Which solvable potential comes closest to a power-law potential?

In the continuum in three dimensions, H = −∇² + V(r) (ħ = 1, mass ½), with V(r) = r³. With n radial nodes, bound the levels (n = 0, ℓ = 0), (n = 0, ℓ = 1), (n = 0, ℓ = 2) and (n = 2, ℓ = 0) by pointwise comparison with solvable potentials. Errors, in brackets, are relative to the kinetic energy.

Bounds are rounded outwards (lower ones down, upper ones up). Errors and the gap come from the printed numbers.

Let U be V plus the centrifugal term. If U − W ≥ c everywhere, min–max puts each level above c plus W's level, and U − W ≤ c puts it below. Each c is proved in interval arithmetic, for rounded parameters. Only some of the forms tried are listed. On each side the last is the best, leaving aside any that barely improves on a simpler one. Errors are measured from the middle of the node count's interval.

For n = 0, ℓ = 0, U = r³, and a validated node count gives 3.450 < E < 3.451, with a kinetic energy near 2.07.
- The oscillator form, W = s(s − 1)/r² + b²r², has the level b(4n + 2s + 1). With s = 1 and b = 1.28: W = 1.6384r² and U − W ≥ −0.652, tightest at r ≈ 1.1. Adding 1.28·3 ≈ 3.840 gives E ≥ 3.18 (13%).
- From below, the search found no gain from moving s away from 1 in the oscillator form.
- The trigonometric Rosen–Morse form, W = s(s − 1)α²/sin²(αr) − bα cot(αr), has the level −b²/(2n + 2s)² + α²(n + s)² inside a wall at π/α. With α = 1.4, s = 1.39 and b = 1.76: W = 1.062516/sin²(1.4r) − 2.464 cot(1.4r) and U − W ≤ 0.516, tightest at r ≈ 0.56 and 1.5. Adding 1.946² − (1.76/2.78)² ≈ 3.386 gives E ≤ 3.91 (22%).
The gap is 35%. This is how far the two best curves lie from U:
r | 0.27 | 0.55 | 0.94 | 1.4 | 1.8
probability inside r | 2% | 15% | 50% | 86% | 97%
oscillator, below | 0.552 | 0.323 | 0.035 | 0.185 | 1.176
trigonometric Rosen–Morse, above | 2.092 | 0.001 | 0.178 | 0.024 | 1.257

For n = 0, ℓ = 1, U = r³ + 2/r², and a validated node count gives 6.191 < E < 6.192, with a kinetic energy near 3.72.
- Oscillator, with s = 2 and b = 1.41: W = 2/r² + 1.9881r² and U − W ≥ −1.165, tightest at r ≈ 1.3. Adding 1.41·5 ≈ 7.050 gives E ≥ 5.88 (8.4%).
- Trigonometric Rosen–Morse, with α = 1.1, s = 2.48 and b = 3.67: W = 4.441184/sin²(1.1r) − 4.037 cot(1.1r) and U − W ≤ −0.496, tightest at r ≈ 0.83 and 1.6. Adding 2.728² − (3.67/4.96)² ≈ 6.895 gives E ≤ 6.40 (5.6%).

For n = 0, ℓ = 2, U = r³ + 6/r², and a validated node count gives 9.149 < E < 9.150, with a kinetic energy near 5.49.
- Oscillator, with s = 3 and b = 1.51: W = 6/r² + 2.2801r² and U − W ≥ −1.757, tightest at r ≈ 1.5. Adding 1.51·7 ≈ 10.570 gives E ≥ 8.81 (6.2%).
- The Morse form, W = α²b²(e^(−2α(r − s)) − 2e^(−α(r − s))), has the level −α²(b − n − ½)² if b > n + ½, on the whole line, which only lowers it. With α = 0.48, s = 1.32 and b = 14.4: W = 47.775744[e^(−0.96(r − 1.32)) − 2e^(−0.48(r − 1.32))] and U − W ≥ 53.432, tightest at r ≈ 1.0 and 1.8. Adding −(0.48·13.9)² ≈ −44.516 gives E ≥ 8.91 (4.4%).
- Trigonometric Rosen–Morse, with α = 0.92, s = 3.72 and b = 7.17: W = 8.56421376/sin²(0.92r) − 6.5964 cot(0.92r) and U − W ≤ −1.496, tightest at r ≈ 1.1 and 1.9. Adding 3.4224² − (7.17/7.44)² ≈ 10.784 gives E ≤ 9.29 (2.6%).

For n = 2, ℓ = 0, U = r³, and a validated node count gives 16.369 < E < 16.370, with a kinetic energy near 9.82.
- Morse, with α = 0.67, s = 0.498 and b = 8.44: W = 31.97676304[e^(−1.34(r − 0.498)) − 2e^(−0.67(r − 0.498))] and U − W ≥ 26.957, tightest at r ≈ 0 and 1.9. Adding −(0.67·5.94)² ≈ −15.839 gives E ≥ 11.11 (54%).
- Oscillator, with s = 1 and b = 1.65: W = 2.7225r² and U − W ≥ −2.99, tightest at r ≈ 1.8. Adding 1.65·11 ≈ 18.150 gives E ≥ 15.16 (12%).
- Trigonometric Rosen–Morse, with α = 1, s = 1.83 and b = 5.84: W = 1.5189/sin²(r) − 5.84 cot(r) and U − W ≤ 4.223, tightest at r ≈ 0.49 and 2.3. Adding 3.83² − (5.84/7.66)² ≈ 14.088 gives E ≤ 18.32 (20%).

By these comparisons, the step from (n = 0, ℓ = 2) up to (n = 2, ℓ = 0) is between 5.8 and 9.5, which proves their order.